Choosing moments to bound the energy of [6]dendralene in the Pariser–Parr–Pople model

The molecule is C₁₂H₁₄, with the SMILES C=CC(=C)C(=C)C(=C)C(=C)C=C. Its 12 carbons, numbered in that order, have one π orbital each, and the 11 bonds are 1–2–3–4, 5–6, 7–8, 9–10, 11–12, 3–5, 5–7, 7–9 and 9–11. The Hamiltonian is H = −Σ tᵢⱼhᵢⱼ + U Σ nᵢ↑nᵢ↓ + Σ Vᵢⱼ(nᵢ − 1)(nⱼ − 1), where hᵢⱼ = Σσ (c†ᵢσ cⱼσ + h.c.) hops along a bond. The hopping tᵢⱼ is 2.2 eV on 2–3, 3–5, 5–7, 7–9 and 9–11, and 2.6 eV on the other bonds, with U = 11.26 eV. The geometry is idealized as flat, with bonds of 1.4 Å and 120° angles; 1–2–3–5, 2–3–5–7, 3–5–7–9, 5–7–9–11 and 7–9–11–12 are trans. The last sum has each pair of atoms once. At r Å apart, Vᵢⱼ is Ohno's form U/√(1 + (Ur/14.4)²) rounded to 0.01 eV, which at the shortest distances gives 7.59 eV at 1.40 Å, 5.25 eV at 2.425 Å and 4.68 eV at 2.80 Å.

E₀ is the lowest energy of this finite lattice model with 12 π electrons. Which of 11 families of constraints raise a lower bound on it most?

Bounds are rounded outwards (lower ones down, upper ones up), and in the table of candidates, shares between 1.5% and 2% are rounded down. Unless stated otherwise, gaps and percentages come from the printed numbers.

The Hückel levels are ±5.252, ±4.311, ±3.135, ±2.156, ±1.568 and ±1.287 eV, so 12 free electrons close a shell below a gap of 2.574 eV, at a total of −35.42 eV. With the interaction, the best determinant found gives E₀ ≤ −23.4962 eV, and a Lanczos vector of spin 0 over 853,776 determinants gives E₀ ≤ −25.4604 eV. Their difference, 1.9642 eV, serves as the correlation energy.

A ground state makes the matrix ⟨A†B⟩ positive semidefinite for A, B in any list of operators, and has ⟨A†(Σnᵢ − 12)⟩ = 0, so the least ⟨H⟩ under these conditions is a lower bound. The first list has 1, cᵢσ, nᵢ, nᵢ↑nᵢ↓, cᵢ↑cᵢ↓, the spins Sᵢ and their adjoints. Averaging over spin rotations, particle–hole conjugation and the symmetry (1↔12, 2↔11, 3↔9, 4↔10, 5↔7, 6↔8) leaves 171 unknown moments, and the bound is −35.4189 eV, which up to rounding is no better than dropping the interaction. No state has the optimal moments found. They make atom 2 empty, single and double with probabilities p₀ = 0.000, p₁ = 1.000 and p₂ = 0.000, for which Cauchy–Schwarz limits √(⟨h₁₂⟩² + ⟨h₂₃⟩²) to √(8p₁)(√p₀ + √p₂) = 0.00, yet they have √(1.857² + 0.731²) = 2.00.

At atom 3 the equations of motion are
  [c₃↑, H] = −2.2c₂↑ − 2.6c₄↑ − 2.2c₅↑ + 11.26n₃↓c₃↑ + φc₃↑,
  [n₃↓c₃↑, H] = 11.26n₃↓c₃↑ + φn₃↓c₃↑ − 2.2(n₃↓c₂↑ − S⁻₃c₂↓ + c†₂↓c₃↑c₃↓) − 2.6(n₃↓c₄↑ − S⁻₃c₄↓ + c†₄↓c₃↑c₃↓) − 2.2(n₃↓c₅↑ − S⁻₃c₅↓ + c†₅↓c₃↑c₃↓),
where φ = 7.59(n₂ − 1) + 7.59(n₄ − 1) + 7.59(n₅ − 1) + 5.25(n₁ − 1) + … is the potential of the other atoms.
They suggest some of these 11 candidates, each taken together with adjoints, spin-rotated images and i ↔ j:
- Hubbard operators: nᵢ↓cᵢ↑ on the 12 atoms
- hops: Σσ c†ᵢσ cⱼσ on the 11 bonds
- singlet pairs: cᵢ↑cⱼ↓ − cᵢ↓cⱼ↑ on the 11 bonds
- spin-dressed electrons: Sᶻᵢcⱼ↑ + S⁻ᵢcⱼ↓ on the 11 bonds
- charge-dressed electrons: nᵢcⱼ↑ on the 11 bonds
- electron triples: cᵢ↑cᵢ↓cⱼ↑ on the 11 bonds
- assisted hops: Σσ (nᵢ,−σ − ½)c†ᵢσ cⱼσ on the 11 bonds
- distant spin dressings: Sᶻᵢcₖ↑ + S⁻ᵢcₖ↓ on the 14 pairs i, k two bonds apart
- distant hops: c†ᵢσ cₖσ′ on the 14 pairs i, k two bonds apart
- three-site operators: the spin-½ parts of c†cc, one factor per atom, on the 14 connected triples
- two-site density matrices: ρ ⪰ 0 on the 11 bonds

Each round tries every candidate left. The table gives the share of the remaining gap that it closes, and the best is kept. A row ends when its family is kept. We stop after six rounds. Figures for sets whose bounds aren't printed use unrounded values.

candidate | round 1 | round 2 | round 3 | round 4 | round 5 | round 6
Hubbard operators | 64%
hops | 58% | 36% | 32%
singlet pairs | 42% | 0% | 0% | 9% | 48% | 22%
spin-dressed electrons | 0% | 9% | 25% | 50%
charge-dressed electrons | 58% | 48%
electron triples | 0% | 4% | 0.4% | 1% | 0.3% | 0.2%
assisted hops | 41% | 1.7% | 1.6% | 27% | 44% | 25%
distant spin dressings | 0% | 8% | 9% | 17% | 20% | 19%
distant hops | 0% | 0.1% | 0.5% | 31% | 34% | 12%
three-site operators | 0% | 1.9% | 25% | 42% | 66%
two-site density matrices | 39% | 4% | 0% | 19% | 43% | 26%

round | added | moments | largest block | seconds for the kept set | E₀ ≥ | gap/correlation energy
1 | Hubbard operators | 222 | 12 | 0.1 | −29.0265 | 182%
2 | charge-dressed electrons | 385 | 23 | 0.2 | −27.3266 | 95%
3 | hops | 500 | 23 | 0.4 | −26.7299 | 65%
4 | spin-dressed electrons | 738 | 34 | 0.9 | −26.0976 | 32%
5 | three-site operators | 2298 | 76 | 16 | −25.6755 | 11%
6 | two-site density matrices | 2298 | 76 | 16 | −25.6202 | 8.1%

The three-site operators work together with the charge-dressed electrons: they raise the bound by 0.071 eV in round 2, but by 0.469 eV in round 3. Once the Hubbard operators are in, the gain from hops falls from 5.760 eV to 1.300 eV. Leaving one family out of the final set multiplies its gap by 1.44 (Hubbard operators), 1.75 (charge-dressed electrons), 6.3 (hops), 3.9 (spin-dressed electrons), 2.3 (three-site operators) and 1.35 (two-site density matrices).

Here are some uncertified moments of the optima found, beside the symmetry-averaged trial state's. Spin correlations are left out where the energy needn't fix them yet.

moment | round 1 | round 2 | round 6 | trial state
⟨n₁↑n₁↓⟩ | 0.156 | 0.159 | 0.166 | 0.167
⟨n₂↑n₂↓⟩ | 0.207 | 0.182 | 0.182 | 0.182
⟨n₃↑n₃↓⟩ | 0.220 | 0.199 | 0.193 | 0.193
⟨n₄↑n₄↓⟩ | 0.147 | 0.156 | 0.162 | 0.165
⟨n₅↑n₅↓⟩ | 0.211 | 0.201 | 0.191 | 0.192
⟨h₁₂⟩ | 1.735 | 1.758 | 1.778 | 1.789
⟨h₂₃⟩ | 0.808 | 0.692 | 0.636 | 0.615
⟨h₃₄⟩ | 1.609 | 1.644 | 1.674 | 1.697
⟨h₃₅⟩ | 0.720 | 0.684 | 0.616 | 0.579
⟨h₅₆⟩ | 1.610 | 1.636 | 1.668 | 1.699
⟨S₁·S₂⟩ | – | – | −0.446 | −0.449
⟨S₂·S₃⟩ | – | – | −0.065 | −0.059
⟨S₃·S₄⟩ | – | – | −0.400 | −0.406
⟨S₃·S₅⟩ | – | – | −0.064 | −0.052

The mean occupations per one-electron orbital, each rounded on its own, are:

level | round 1 | round 2 | round 6 | trial state
−5.252 | 1.998 | 1.988 | 1.969 | 1.967
−4.311 | 1.996 | 1.980 | 1.962 | 1.961
−3.135 | 1.987 | 1.968 | 1.950 | 1.950
−2.156 | 1.931 | 1.926 | 1.931 | 1.930
−1.568 | 1.880 | 1.881 | 1.905 | 1.906
−1.287 | 1.824 | 1.840 | 1.867 | 1.877
1.287 | 0.176 | 0.160 | 0.133 | 0.123
1.568 | 0.120 | 0.118 | 0.095 | 0.094
2.156 | 0.069 | 0.074 | 0.069 | 0.070
3.135 | 0.013 | 0.032 | 0.049 | 0.050
4.311 | 0.004 | 0.020 | 0.038 | 0.039
5.252 | 0.002 | 0.011 | 0.031 | 0.033

With the multipliers checked in interval arithmetic, the families kept give −25.6202 ≤ E₀ ≤ −25.4604 eV.